Bounds on the charge gap of heptalene in the Hubbard model

The molecule is C₁₂H₁₀, with the SMILES C1=CC=C2C=CC=CC=C2C=C1. Its 12 carbons, numbered in that order, have one π orbital each, and the 13 bonds are 1–2–…–12, 1–12 and 4–10. The Hamiltonian is H = −t Σ hᵢⱼ + U Σ nᵢ↑nᵢ↓, where hᵢⱼ = Σσ (c†ᵢσ cⱼσ + h.c.) hops along a bond. Here t = 1 and U = 1, so energies are in units of t.

E(N) is the lowest energy of this finite lattice model with N π electrons and any spin. We bound Δ = E(13) + E(11) − 2E(12), the model's ionization energy less its electron affinity.

Bounds are rounded outwards (lower ones down, upper ones up). Differences and percentages come from the printed numbers.

The Hückel levels are −2.2784, −1.7321, −1.4812, −1.3174, −1, 0, 0.3111, 0.7046, 1, 1.7321, 1.8912 and 2.1701, so 12 free electrons close a shell below a gap of 0.3111. Atom by atom, the frontier orbitals are (0.41, 0, −0.41, 0, 0.41, 0, −0.41, 0, 0.41, 0, −0.41, 0) at 0 and (0, 0.41, −0.13, −0.37, −0.13, 0.41, 0, −0.41, 0.13, 0.37, 0.13, −0.41) at 0.3111.

energy | N = 11 | N = 12 | N = 13 | second difference
free electrons | −15.6182 | −15.6182 | −15.3071 | 0.3111
least interaction energy | 0 | 0 | 1 | 1
best determinant found (upper bounds) | −13.143 | −12.582 | −11.823 | 0.198
Lanczos vector (upper bounds) | −13.324 | −12.776 | −12.009 | 0.219

The Lanczos vectors have spins 1/2, 0 and 1/2. To prove Δ > 0, lower bounds on E(11) and E(13) must add up to more than 2×(−12.776) = −25.552. For each N we minimize ⟨H⟩ over moments for which ⟨A†B⟩ is a positive semidefinite matrix and ⟨A†(Σnᵢ − N)⟩ = 0, averaging over the four permutations of the atoms that preserve H, and verify the dual solution in interval arithmetic. For N = 11 and 13 every multiplet has a member with total Sᶻ = ½, so that is fixed too. Rung 0 draws A and B from 1, cᵢσ, nᵢ, nᵢ↑nᵢ↓, cᵢ↑cᵢ↓ and the spins Sᵢ, and each later rung adds a family, all together with adjoints, spin-rotated images and i ↔ j.

rung | added | most moments | seconds | E(11) ≥ | E(12) ≥ | E(13) ≥ | Δ ≥ | Δ ≤
0 | – | 261 | 0.7 | −15.619 | −15.461 | −14.308 | −4.375 | 5.589
1 | nᵢ↓cᵢ↑ on the 12 atoms | 371 | 0.8 | −13.525 | −13.128 | −12.292 | −0.265 | 0.923
2 | Sᶻᵢcⱼ↑ + S⁻ᵢcⱼ↓ on the 13 bonds | 810 | 3.7 | −13.430 | −12.955 | −12.155 | −0.033 | 0.577
3 | Sᶻᵢcₖ↑ + S⁻ᵢcₖ↓ on the 16 pairs i, k two bonds apart | 1781 | 23 | −13.391 | −12.876 | −12.106 | 0.055 | 0.419
4 | c†ⱼ↓cᵢ↑cᵢ↓ on the 13 bonds | 2773 | 57 | −13.385 | −12.874 | −12.100 | 0.067 | 0.415
5 | c†ᵢσ cⱼσ′ and cᵢσ cⱼσ′ on the 13 bonds | 3334 | 87 | −13.376 | −12.870 | −12.090 | 0.086 | 0.407

Rung 3 is the first to prove Δ > 0. By the last, 12 electrons are favoured over both 11 and 13 for every chemical potential between −12.776 + 13.376 = 0.600 and −12.090 + 12.776 = 0.686. The last brackets on the three energies are 0.052, 0.094 and 0.081 wide, which makes that on Δ 0.321 wide, or 147% of the trial states' |Δ|.

Rung 4 gives these bounds when it is told less about the sector.

rung 4 with | E(11) ≥ | E(12) ≥ | E(13) ≥ | Δ ≥ | Δ ≤
no condition on Sᶻ | −13.432 | −12.874 | −12.135 | −0.015 | 0.415
only ⟨Σnᵢ⟩ = N | −13.432 | −12.875 | −12.136 | −0.016 | 0.417

These are some of the last rung's uncertified moments, with the symmetry-averaged trial states' in brackets.

moment | N = 11 | N = 12 | N = 13
⟨n₁⟩ | 0.939 (0.943) | 1.049 (1.087) | 1.102 (1.109)
⟨n₂⟩ | 0.898 (0.894) | 0.956 (0.919) | 1.064 (1.057)
⟨n₃⟩ | 0.943 (0.947) | 1.053 (1.091) | 1.117 (1.126)
⟨n₄⟩ | 0.879 (0.874) | 0.932 (0.893) | 1.036 (1.026)
Σ⟨nᵢ↑nᵢ↓⟩ | 2.008 (2.102) | 2.438 (2.635) | 2.961 (3.102)

For other values of U rung 3 gives:

U | E(11) | E(12) | E(13) | Δ ≥ | trial Δ | Δ ≤
2 | [−11.616, −11.413] | [−10.713, −10.359] | [−9.387, −9.103] | −0.285 | 0.202 | 0.910
4 | [−9.152, −8.662] | [−7.627, −7.126] | [−5.037, −4.390] | 0.063 | 1.200 | 2.202
8 | [−6.692, −5.960] | [−4.490, −4.070] | [1.321, 2.225] | 2.769 | 4.405 | 5.245
16 | [−4.922, −4.187] | [−2.338, −2.119] | [11.061, 11.921] | 10.377 | 11.972 | 12.410